Magnetization steps of spins 1 on a polyhedron of 16 triangles and 4 pentagons

All 16 sites have spin s = 1. H = Σ J Sᵢ·Sⱼ over 34 bonds:
J = 1 on the path 1–2–…–16, 1–8, 1–14, 2–5, 3–5, 3–12, 3–13, 4–6, 4–12, 5–7, 6–9, 6–10, 7–9, 8–14, 8–15, 9–15, 11–16, 12–16, 13–16, 14–16
Bound the lowest energy E(S) of each total spin. With M the total Sᶻ, which M are provably the ground state's in H − hM?

Bounds on E(S) are rounded outwards (lower ones down, upper ones up). Gaps come from the printed bounds.

The polarized state has E(16) = 34×1 = 34. A magnon Σ uᵢS⁻ᵢ lowers this by ε if εuᵢ = Σⱼ J sⱼ(uᵢ − uⱼ). Here Σⱼ J sⱼ is 3 on {1,2,10,11}, 5 on {3,5,6,8,9,12,14,16} and 4 on {4,7,13,15}, which leads to ε(ε − 4)(ε − 5)(ε − 6)²(ε − 7)(ε² − 7ε + 8)(ε² − 9ε + 16)(ε³ − 12ε² + 41ε − 38)² = 0. The largest ε is 7. With each spin split into 2s spins 1/2, magnons are bosons whose hard cores and SᶻSᶻ repulsion (J > 0) only raise the energy, so E(16 − k) ≥ 34 − 7k, and ε is the saturation field. A mode with this ε has u = 1 on {3,6,8,16} and −1 on {5,9,12,14}, and 0 elsewhere.

For S = 8, split H − 5M into solvable pieces and their symmetry images, whose minima add up to a lower bound. S(A) sums the spins on the sites A, and a ⊗ b → c gives the sizes of two spins and of their sum. M′ is a piece's own M:
  S₁·S₂ − 2M′ is least at 1 ⊗ 1 → 1: −1 − 2×1 = −3; likewise S₁₀·S₁₁
  0.5 S₃·S(2,13) − M′ is least at 1 ⊗ 2 → 1: 0.5×(−3) − 1×1 = −2.5 [8 images]
  0.25 S(1,8,14)² − M′ is least at spin 1: 0.25×2 − 1×1 = −0.5; likewise S(2,3,5)², S(6,9,10)² and S(11,12,16)²
  0.25 S(3,4,5)² − M′ is least at spin 1: 0.25×2 − 1×1 = −0.5; likewise S(6,7,9)², S(8,14,15)² and S(12,13,16)²
  0.25 S(3,4,12)² − M′ is least at spin 1: 0.25×2 − 1×1 = −0.5 [8 images]
Bonds in several pieces get their full J: 2×0.5 = 1 on 1–8, 3–4, 3–5, 3–12, 3–13 (and bonds equivalent by symmetry). The pieces' fields total 2 + 3×1 = 5 on 1, 2, 10, 11; 5×1 = 5 on 3…9, 12…16. Subtract the squares' s(s+1) terms, 24. The sum is −2×3 − 8×2.5 − 4×0.5 − 4×0.5 − 8×0.5 − 24 = −58, so at M = S, E(S) ≥ −58 + 5S.

A moment bound minimizes ⟨H⟩ requiring only ⟨O†O⟩ ≥ 0 for spin polynomials O of a given degree, and that S² acts as S(S+1) in the moments used. From degree 2 it also uses two facts about a sector's lowest state: ⟨[H, Sᵢ·Sⱼ×Sₖ]⟩ = 0, and ⟨[O, [H, O]]⟩ ≥ 0 for O = Σ c Sᵢ·Sⱼ. At S = 8 the sizes are 21 (<0.1 s) and 997 (4 s) moments. Certified bounds on E(S), with the pieces retuned for each S:
S | multiplets | magnons ≥ | pieces ≥ | degree 1 ≥ | degree 2 ≥ | trial ≤
15 | 15 | 27.000 | 26.500 | 10.091 | 26.635 | 27.000
14 | 120 | 20.000 | 19.000 | 4.006 | 19.768 | 20.198
13 | 664 | 13.000 | 11.500 | −1.579 | 13.393 | 13.938
12 | 2820 | 6.000 | 4.000 | −6.664 | 7.513 | 8.153
11 | 9708 | −1.000 | −2.250 | −11.249 | 2.126 | 2.847
10 | 28,000 | −8.000 | −8.000 | −15.361 | −2.769 | −1.999
9 | 69,120 | −15.000 | −13.000 | −19.056 | −7.171 | −6.404
8 | 148,122 | −22.000 | −18.000 | −22.334 | −11.077 | −10.519
7 | 278,070 | −29.000 | −23.000 | −25.195 | −14.477 | −13.359
6 | 459,576 | −36.000 | −26.000 | −27.639 | −17.378 | −16.029
5 | 669,240 | −43.000 | −29.000 | −29.666 | −19.812 | −18.295
4 | 854,880 | −50.000 | −32.000 | −31.275 | −21.787 | −20.169
3 | 945,504 | −57.000 | −35.000 | −32.467 | −23.309 | −21.465
2 | 877,320 | −64.000 | −36.000 | −33.239 | −24.379 | −22.584
1 | 625,992 | −71.000 | −37.000 | −33.584 | −25.006 | −23.251
0 | 227,475 | −78.000 | −38.000 | −33.334 | −25.190 | −23.616

Relative to the spectrum's width, about 34 + 23.616 = 57.616, the worst gaps to the trial energies are 94% for magnons (at S = 0), 25% for pieces (at S = 0), 29% for degree 1 (at S = 15) and 3.2% for degree 2 (at S = 3).

M = S is lowest wherever its trial energy − hS is below the lower bound − hS′ of every other spin S′. That proves no step below saturation.